Ising model on the stretched triangular lattice, with J₁, J₂, J₃ and J₆

The infinite stretched triangular lattice consists of the integer points (x, y) with x + y even, with metric R² = x² + 5y². Each site has a spin σ = ±1, and H = Σ J σᵢσⱼ, counting each pair once, with couplings labelled by symmetry class.

class | R² | example | pairs per site
1 | 4 | (0,0) to (2,0) | 1
2 | 6 | (0,0) to (1,1) | 2
3 | 14 | (0,0) to (3,1) | 2
6 | 24 | (0,0) to (2,2) | 2

Bound the ground-state energy per site, E₀, for (J₁, J₂, J₃, J₆) = (3, −2, 2, −1), (4, 1, −2, 1), (4, 3, 3, −1), (−8, 1, 2, 2) and (3, −2, −1, 1).

With spatial averages C = ⟨σᵢσⱼ⟩, the energy per site is E = J₁C₁ + 2J₂C₂ + 2J₃C₃ + 2J₆C₆. An inequality that holds in every state of a small cluster can be averaged over all the cluster's symmetry images. That makes it a linear constraint on these moments in any configuration, periodic or not. Below, a, b, c, … are the values on a cluster's sites, in order, and brackets give the classes of their pairs. Each step adds a constraint that the last optimum violates, and minimizes E again. The steps were picked from a wider search, with the final certificate known.

For (3, −2, 2, −1), E = 3C₁ − 4C₂ + 4C₃ − 2C₆. Term by term, E ≥ −13 at the moments (C₁, C₂, C₃, C₆) = (−1, 1, −1, 1).
On the triangle a (1,−1), b (0,0), c (3,1) [ab in class 2; bc in 3; ac in 6], ⟨(b+c−a)²⟩ = 3 − 2C₂ + 2C₃ − 2C₆ ≥ 1, as the sum is odd, so L₁ = 1 − C₂ + C₃ − C₆ ≥ 0. It was −2 at the last optimum; now linear programming gives E ≥ −9 at (−1, 1, −1, −1).
On the triangle a (0,0), b (2,0), c (1,1) [ab in 1; ac, bc in 2], (a+b−c)² ≥ 1 gives L₂ = 1 + C₁ − 2C₂ ≥ 0. It was −2; now E ≥ −7 at (−1, 0, −1, 0).
On (−2,0), (0,0), (1,1) [ab in 1; bc in 2; ac in 3], (a+b+c)² ≥ 1 gives L₃ = 1 + C₁ + C₂ + C₃ ≥ 0. It was −1; now E ≥ −17/3 at (−1/3, 1/3, −1, −1/3).
The certificate is E + 17/3 = 2L₁ + (5/3)L₂ + (4/3)L₃ + (2/3)(1 + C₃), in which no term is negative. From above, a search of periodic cells suggests σ = −1 only where x ≡ 0, 1, 2 mod 6 (6-site cell). Per cell 4 of 6, 4 of 12, 12 of 12 and 8 of 12 pairs are antiparallel, which matches the optimum, so E₀ = −17/3.
Relative to the ordering energy (a uniformly random configuration’s energy minus this one’s), 17/3, the gap went 129%, 59%, 24%, 0, and dropping one constraint reopens it to 47% (L₁), 59% (L₂) or 24% (L₃). For general couplings the multipliers are −2J₆ on L₁, (J₁ − 2J₂ + 2J₆)/3 on L₂, (2J₁ + 2J₂ − 2J₆)/3 on L₃ and (6J₃ + 8J₆ − 2J₁ − 2J₂)/3 on (1 + C₃). Varying J₃ alone, the proof holds for J₃ ≥ 5/3. Below 5/3 the structure is beaten by σ = −1 only where x − y ≡ 0 mod 4 (2-site cell), with moments (−1, 0, 0, 1).

For (4, 1, −2, 1), E = 4C₁ + 2C₂ − 4C₃ + 2C₆. With L₁ to L₃, E ≥ −12 at (−1, −1, 1, −1).
On (0,0), (1,1), (2,2) [ab, bc in 2; ac in 6], (a+b+c)² ≥ 1 gives L₄ = 1 + 2C₂ + C₆ ≥ 0. It was −2; now E ≥ −10 at (−1, 0, 1, −1).
On the sites of L₃, (a+b−c)² ≥ 1 gives L₅ = 1 + C₁ − C₂ − C₃ ≥ 0. It was −1; now E ≥ −8 at (−1, −1, 1, 1).
On the sites of L₂, (a+b+c)² ≥ 1 gives L₆ = 1 + C₁ + 2C₂ ≥ 0. It was −2; now E ≥ −20/3 at (−1/3, −1/3, 1, −1/3).
The certificate is E + 20/3 = 2L₄ + (10/3)L₅ + (2/3)L₆ + (2/3)(1 − C₃). Take σ = +1 only where x ≡ 0 mod 3 (3-site cell). Per cell 2 of 3, 4 of 6, 0 of 6 and 4 of 6 pairs are antiparallel, which matches the optimum, so E₀ = −20/3.
Relative to the ordering energy, 20/3, the gap went 80%, 50%, 20%, 0, and dropping one constraint reopens it to 20% (L₄), 50% (L₅) or 20% (L₆). The simpler choice of σ = −1 only where x − y ≡ 0 mod 4 (2-site cell) has moments (−1, 0, 0, 1), so the certificate's nonzero terms are L₄ = 2 and 1 − C₃ = 1, and it lies 2·2 + (2/3)·1 = 14/3 above the lower bound.

For (4, 3, 3, −1), E = 4C₁ + 6C₂ + 6C₃ − 2C₆. With L₁ to L₆, E ≥ −10 at (1, −1, −1, 1).
The certificate is E + 10 = 4L₃ + 2(1 + C₂) + 2(1 + C₃) + 2(1 − C₆). Take σ = −1 only where x ≡ 0 mod 2 (2-site cell). Per cell 0 of 2, 4 of 4, 4 of 4 and 0 of 4 pairs are antiparallel, which matches the optimum, so E₀ = −10.
As C₁ = 1 + L₃ − (1 + C₂) − (1 + C₃), and C₁ ≤ 1 always, any configuration within ε of E₀ has 1 − (1/2)ε ≤ C₁ ≤ 1.

For (−8, 1, 2, 2), E = −8C₁ + 2C₂ + 4C₃ + 4C₆. With L₁ to L₆, E ≥ −16 at (1, 0, −1, −1).
On the sites of L₃, (a−b+c)² ≥ 1 gives L₇ = 1 − C₁ − C₂ + C₃ ≥ 0. It was −1; now E ≥ −12 at (1, 0, 0, −1).
The certificate is E + 12 = 3L₄ + 4L₇ + 4(1 − C₁) + (1 + C₆). Take σ = −1 only where y ≡ 0, 1 mod 4 (4-site cell). Per cell 0 of 4, 4 of 8, 4 of 8 and 8 of 8 pairs are antiparallel, which matches the optimum, so E₀ = −12.
Relative to the ordering energy, 12, the gap went 33%, 0, and dropping one constraint reopens it to 50% (L₄) or 33% (L₇). As C₂ = (1/2)L₄ − (1/2)(1 + C₆), any configuration within ε of E₀ has −(1/2)ε ≤ C₂ ≤ (1/6)ε.

For (3, −2, −1, 1), E = 3C₁ − 4C₂ − 2C₃ + 2C₆. With L₁ to L₇, E ≥ −5 at (−1, 0, 0, −1).
The certificate is E + 5 = L₂ + 2L₅ + 2(1 + C₆). Take σ = −1 only where x ≡ 0, 1 mod 4 (4-site cell). Per cell 4 of 4, 4 of 8, 4 of 8 and 8 of 8 pairs are antiparallel, which matches the optimum, so E₀ = −5.
Relative to the ordering energy, 5, dropping one constraint reopens the gap to 40% (L₂) or 40% (L₅). For general couplings the multipliers are J₃ − J₂ on L₂, −2J₃ on L₅, J₁ + J₂ + J₃ on (1 + C₁) and 2J₆ on (1 + C₆). Varying J₃ alone, the proof holds for −1 ≤ J₃ ≤ 0.

The searches whose results were kept took 0.5 s.